A Landau-level droplet of 20 bosons at L = 7 with Coulomb repulsion: bounds from pair numbers

20 bosons in the plane are restricted to one Landau level, with orbitals of angular momentum 0, 1, 2, … and total angular momentum L = 7, which leaves 15 states. A pair of relative angular momentum m (even) has the energy V_m = (2m − 1)!!/(2m)!!, which is 1/r in the lowest level, scaled. Bound the least interaction energy E.

After allowing for any numerical error, bounds are rounded outwards (lower ones down, upper ones up).

The energy is Σ V_m n_m, where n_m ≥ 0 is the mean number of pairs with that m, so conditions on the n_m bound it from below. The m of the 190 pairs sum to 20/2 times the part of L that isn't in the centre of mass, so Σ m n_m ≤ 20·7/2 = 70, a mean m ≤ 7/19. The optimum, on the convex hull of V_m, is n₀ = 155 and n₂ = 35, with V₀ = 1 and V₂ = 3/8, so E ≥ 155·1 + 35·(3/8) → 168.12.

The guiding-centre structure factor at wave number √x is a mean square. Averaged over directions, that says S(x) = 10 exp(x/2) + Σ n_m L_m(x) ≥ 0, with Laguerre's L_m. That optimum satisfies this at all 19 points tried, so nothing is gained.

From above, the best single configuration, in the orbitals 0¹⁷ 2² 3¹ (exponents are occupations), has n₀, n₂, …, n₆ ≈ 158.88, 30.50, 0.63, 0 and, from all its unrounded n_m, E ≤ 170.49. Diagonalization gives 155.00, 35.00, 0, 0 and E ≤ 168.13. So the pair bound is already sharp, to within 10⁻⁶ before rounding.

For L = 4 to 9, the best of these methods, rerun at each L, put E in [177.50, 177.51], [174.37, 174.38], [171.25, 171.26], [168.12, 168.13], [165.00, 165.01], [161.87, 161.88]. So it falls strictly on reaching L = 5, 6, 7, 8 and 9, where the lowest state can't be a centre-of-mass excitation.